Two-electron density-matrix bounds for NSiO with Si–N at 3.3 Å, (9e, 8o)

The model geometry is linear, with these bond lengths in Å: Si–N 1.65; Si–O 1.52. From there Si–N is set to 3.3 Å, the pieces moving rigidly. H is the Coulomb Hamiltonian of 9 electrons in the 8 natural orbitals of a ²B₁ CASSCF/cc-pVDZ solution, with 10 inner orbitals (8 a₁, 1 b₁, 1 b₂) kept full. This finite model is defined by its integrals in double precision, and its lower bounds say nothing about the continuum.

Orbitals (C2v labels; main atomic weights):
1 (a₁): nonbonding σ; Si 3s 51%, O 2s 19%, O 2p 17%
2 (b₂), 3 (b₁): π(Si–O); O 2p 78%, Si 3p 21%
4 (b₂), 5 (b₁): N 2pπ
6 (a₁): N 2pσ
7 (b₁), 8 (b₂): π*(Si–O); Si 3p 66%, O 2p 20%, non-valence 14%

The determinant Φ with occupations |22221000⟩ and unpaired spins up lies at −418.0334 hartree. E is H's lowest doublet eigenvalue, in millihartree (mEh) from there, and −E will be called the correlation energy. How closely does each positivity condition bound E, and what does it forbid?

Energy bounds are rounded outwards (lower ones down, upper ones up). The gaps and percentages that follow come from the printed numbers, and are rounded down where marked ≥.

⟨H⟩ is linear in the one- and two-electron density matrices (the moments), so its minimum under conditions that every state obeys is a lower bound, here certified in interval arithmetic. The minimizing moments are called the optimum. With annihilators a, occupations n = a†a and their total N, ⟨B†B⟩ ≥ 0 for any linear combination B of monomials aa (D), a†a† (Q) or a†a (G). For aaa (T1) or a†aa (T2), the three-electron terms cancel in ⟨B†B + BB†⟩ ≥ 0. With S_z = S = 1/2, the sum rules are ⟨X(N↑ − 5)⟩ = ⟨X(N↓ − 4)⟩ = ⟨XS₊⟩ = 0 for X = 1 or a†a. They fix 10 ↑↑, 20 ↑↓ and 6 ↓↓ electron pairs, and 3, 12 and 6 hole pairs. The 840 distinct moments fill blocks of these sizes.
operators | A₁ | A₂ | B₁ | B₂
D, Q, ΔS_z = 0 | 22 | 18 | 12 | 12
D, Q, ΔS_z = ±1 | 7 | 9 | 6 | 6
G, ΔS_z = 0 | 44 | 36 | 24 | 24
G, ΔS_z = ±1 | 22 | 18 | 12 | 12
T1, ΔS_z = ±1/2 | 50 | 54 | 60 | 60
T1, ΔS_z = ±3/2 | 12 | 18 | 13 | 13
T2, ΔS_z = ±1/2 | 166 | 162 | 204 | 204
T2, ΔS_z = ±3/2 | 50 | 54 | 60 | 60

H couples Φ by V = 34 mEh to a function with occupations |22201200⟩ that lies Δ = 4 above it, so those two alone reach about Δ/2 − √(V² + Δ²/4) = −32. Full CI (602 ²B₁ functions) gives a state Ψ with the leading weights |22221000⟩ 0.503, |22201200⟩ 0.442, |21121011⟩ 0.012, |21101211⟩ 0.010, |22021020⟩ 0.0077, |20221002⟩ 0.0076 and occupations 1.996, 1.946, 1.946, 1.065, 1.000, 0.935, 0.056, 0.056. With such a weight, Φ may lie well above the Hartree–Fock determinant, which would make relative gaps look smaller. Another doublet lies at most about 0.066 mEh higher, so an optimum may resemble a mixture of states more than Ψ. Ψ proves E ≤ −111.620 and is numerically exact, so a lower bound's gap to that is its own slack. Among cheaper upper bounds, CISD (75 functions) gives −88, CISDT (253 functions) gives −89 and CISDTQ (469 functions) gives −110.03, with excitations counted by orbital occupations.

In the ladder, Pauli caps each spin orbital at one electron. An eigenvalue is the least value of a condition's mean square over B with coefficients of norm 1, and the last column has those below −10⁻⁵ of the next two conditions, at each optimum.
conditions | E ≥ | gap | gap over −E | seconds | eigenvalues
D | −7919 | 7807.38 | 6995% | 0.3 | Q −3.5, G −16
D+Pauli | −7427 | 7315.38 | 6554% | 0.4 | Q −1.0, G −6.6
DQ | −2169 | 2057.38 | 1843% | 0.4 | G −1.8, T1 −0.50
DG | −133.0 | 21.38 | 19% | 0.5 | Q −0.069, T1 −0.060
DQG | −117.42 | 5.80 | 5.2% | 0.6 | T1 −0.019, T2 −0.023
DQG+T1 | −114.17 | 2.55 | 2.3% | 1.2 | T2 −0.012
DQG+T2 | −112.590 | 0.970 | 0.87% | 11 | T1 −0.00063
DQG+T1+T2 | −112.471 | 0.851 | 0.76% | 8.6 | –

D alone lets orbital 5 [N 2pπ] hold 4.50 electrons, and Pauli closes 6.3% of the D gap.

The D+Pauli optimum violates Q, for example on orbital 5 [N 2pπ]. For B = a†₅↑a†₅↓, B†B = (1−n₅↑)(1−n₅↓) = 1 − n₅↑ − n₅↓ + n₅↑n₅↓ has the rounded mean 0.000 in Ψ, but −1.000 in that optimum. In all, Q closes 72% of the D+Pauli gap. Imposing this inequality alone gives E ≥ −7405, or 0.4% of the gain from Q.

The DQ optimum violates G, for example on orbitals 5 [N 2pπ] and 8 [π*(Si–O)]. For B = a†₈↑a₅↓, B†B = n₅↓(1−n₈↑) = n₅↓ − n₅↓n₈↑ has the rounded mean 0.000 in Ψ, but −0.770 in that optimum. In all, G closes 99.7% of the DQ gap. Imposing this inequality alone gains next to nothing. All of G on these 2 orbitals gains next to nothing.

The DG optimum violates Q, for example on orbitals 5 [N 2pπ] and 6 [N 2pσ]. For B = a†₅↑a†₆↑, B†B = (1−n₅↑)(1−n₆↑) = 1 − n₅↑ − n₆↑ + n₅↑n₆↑ has the rounded mean 0.000 in Ψ, but −0.043 in that optimum. In all, Q closes 73% of the DG gap. Imposing this inequality alone gains next to nothing. All of Q on these 2 orbitals gains next to nothing.

The DQG optimum violates T1, for example on orbitals 2 [π(Si–O)], 4 [N 2pπ] and 8 [π*(Si–O)]. For B = a₈↑a₄↑a₂↑ (braces are anticommutators), {B†, B} = n₂↑n₄↑n₈↑ + (1−n₂↑)(1−n₄↑)(1−n₈↑) = 1 − n₂↑ − n₄↑ − n₈↑ + n₂↑n₄↑ + n₂↑n₈↑ + n₄↑n₈↑ has the mean 0.001 in Ψ, but −0.007 in that optimum. In all, T1 closes 56% of the DQG gap. Imposing this inequality alone gains next to nothing. All of T1 on these 3 orbitals gives E ≥ −117.24, or 5.5% of the gain from T1.

The DQG optimum violates T2, for example on orbitals 3 [π(Si–O)], 5 [N 2pπ] and 7 [π*(Si–O)]. For B = a†₅↓a₇↑a₃↑, {B†, B} = n₃↑(1−n₅↓)n₇↑ + (1−n₃↑)n₅↓(1−n₇↑) = n₅↓ − n₃↑n₅↓ + n₃↑n₇↑ − n₅↓n₇↑ has the mean 0.002 in Ψ, but −0.008 in that optimum. In all, T2 closes 83% of the DQG gap. Imposing this inequality alone gains next to nothing. All of T2 on these 3 orbitals gives E ≥ −117.39, or 0.6% of the gain from T2.

The DQG+T1 optimum violates T2, for example on orbitals 1 [nonbonding σ] and 6 [N 2pσ]. For B = a†₁↑a₆↓a₁↓, {B†, B} = (1−n₁↑)n₁↓n₆↓ + n₁↑(1−n₁↓)(1−n₆↓) = n₁↑ − n₁↑n₁↓ − n₁↑n₆↓ + n₁↓n₆↓ has the rounded mean 0.0000 in Ψ, but −0.0007 in that optimum. In all, T2 closes 67% of the DQG+T1 gap. Imposing this inequality alone gains next to nothing. All of T2 on these 2 orbitals gains next to nothing.

The optima's moments, here and above, are uncertified. In this selection, n with no arrow counts both spins, and S is an orbital's spin.
rounded mean of | Ψ | DQG+T1+T2 | DQG+T1 | DQG | DQ
n₁ | 1.996 | 1.995 | 1.994 | 1.987 | 1.980
n₂ | 1.946 | 1.942 | 1.941 | 1.929 | 1.171
n₃ | 1.946 | 1.942 | 1.941 | 1.929 | 1.173
n₄ | 1.065 | 1.064 | 1.057 | 1.054 | 1.000
n₅ | 1.000 | 1.000 | 1.001 | 1.006 | 1.000
n₆ | 0.935 | 0.940 | 0.945 | 0.971 | 1.001
n₇ | 0.056 | 0.058 | 0.060 | 0.062 | 0.839
n₈ | 0.056 | 0.058 | 0.060 | 0.062 | 0.837
a†₆↑a†₆↓a₄↓a₄↑ | −0.499 | −0.486 | −0.421 | −0.224 | 0.000
a†₇↑a†₇↓a₃↓a₃↑ | −0.120 | −0.121 | −0.124 | −0.127 | −0.078
a†₈↑a†₈↓a₂↓a₂↑ | −0.120 | −0.121 | −0.124 | −0.128 | −0.079
S₃·S₇ | −0.015 | −0.015 | −0.017 | −0.014 | 0.070
S₂·S₃ | −0.006 | −0.005 | −0.007 | −0.008 | 0.011

So −112.471 ≤ E ≤ −111.620. CISD provably holds at least 88/117.42 ≥ 74.9% of the correlation energy by DQG, and 88/112.471 ≥ 78.2% by DQG+T1+T2.